The low levels of He₂H₂⁵⁺ as an uneven chain

Nuclei 1–4, of charges 2, 1, 1, 2, are fixed on the z axis at 0, 0.75, 1.25 and 2. An electron in ℝ³, at distances r₁, …, r₄ from them, has H = −½Δ − 2/r₁ − 1/r₂ − 1/r₃ − 2/r₄ in atomic units. Which levels lie below −1.805, and in what order?

Bounds are rounded outwards (lower ones down, upper ones up). Gaps come from the printed bounds.

The point group D∞h makes the sites within {1,4} and {2,3} equivalent. Sectors with axial angular momentum 0, 1, 2 are σ, π, δ, and g or u is the parity; πu and πg are 2-fold. The second level of σg is called 2σg. One s orbital on each of the 4 sites spans 2×σg and 2×σu, and the 12 p orbitals span 2×σg, 2×σu, 2×πu and 2×πg.

The table gives the distances Rᵢⱼ and, from their unrounded values, the potential of the other charges Zⱼ and ⟨H⟩ (rounded up) in each nucleus's own 1s orbital.
site | to 1 | to 2 | to 3 | to 4 | Σ Zⱼ/Rᵢⱼ | 1s energy
1 | 0 | 0.75 | 1.25 | 2 | 3.13 | −4.94
2 | 0.75 | 0 | 0.5 | 1.25 | 6.27 | −4.32

By Birman–Schwinger, the levels below −(1.9)²/2 are as many as the eigenvalues above 1.9 of Σ ZᵢPᵢₙ/n, where Zᵢ is site i's charge and Pᵢₙ projects on its shell n of Sturmians (hydrogen orbitals with exponent 1.9) in the inner product of −½Δ + 1.805. Past shell N, replacing 1/n by 0 can only lower that count, and by 1/(N+1) only raise it. The larger count is finite once 6/(N+1) < 1.9, from N = 3 on. Interval arithmetic gives these numbers of levels in each sector, and of states in all:
N | σg | σu | πu | πg | others | states | time
2 | ≥1 | ≥1 | ≥1 | ≥0 | ≥0 | ≥4 | 20 ms
3 | 2–4 | 1–3 | 1 | 0–1 | 0 | 5–11 | 60 ms
4 | 3 | 1–2 | 1 | 0–1 | 0 | 6–9 | 70 ms
6 | 3 | 2 | 1 | 1 | 0 | 9 | 90 ms
Once angular momentum 3 has no level, the centrifugal term empties all higher ones. So exactly 9 states, not counting spin, lie below −1.805.

Moving the exponent from 1.9 until a count changes encloses each level E.
level | N=4 (0.2 s) | N=8 (0.2 s) | N=20 (1.5 s) | functions | last gap/(−E)
1σg | [−5.99, −5.72] | [−5.920, −5.887] | [−5.9092, −5.9061] | 420 | 0.05%
2σg | [−3.39, −2.60] | [−3.152, −3.053] | [−3.1189, −3.1111] | 420 | 0.3%
3σg | [−2.39, −2.05] | [−2.293, −2.249] | [−2.2777, −2.2740] | 420 | 0.2%
1σu | [−5.02, −4.40] | [−4.849, −4.766] | [−4.8212, −4.8137] | 420 | 0.2%
2σu | [−2.06, −1.61] | [−1.944, −1.905] | [−1.9316, −1.9291] | 420 | 0.1%
1πu | [−2.95, −2.84] | [−2.9256, −2.9199] | [−2.92439, −2.92424] | 380 | 0.005%
1πg | [−2.07, −1.78] | [−2.006, −1.991] | [−2.00267, −2.00230] | 380 | 0.02%
Of 17 pairs of levels in different sectors, these columns order 13, 17 and 17. N = 20 proves 1σg < 1σu < 2σg < 1πu < 3σg < 1πg < 2σu.

The first excitation, to 1σu, costs between 1.08 and 1.10.

With all lengths times 2, N = 20 gives 1σg in [−3.795, −3.782], 1σu in [−3.631, −3.609], 2σg in [−3.068, −3.050], 1πu in [−2.09228, −2.09199], 3σg in [−1.6950, −1.6907], 1πg in [−1.72423, −1.72330] and 2σu in [−1.977, −1.963]. So on the way 3σg crosses 1πg, 3σg crosses 2σu and 1πg crosses 2σu.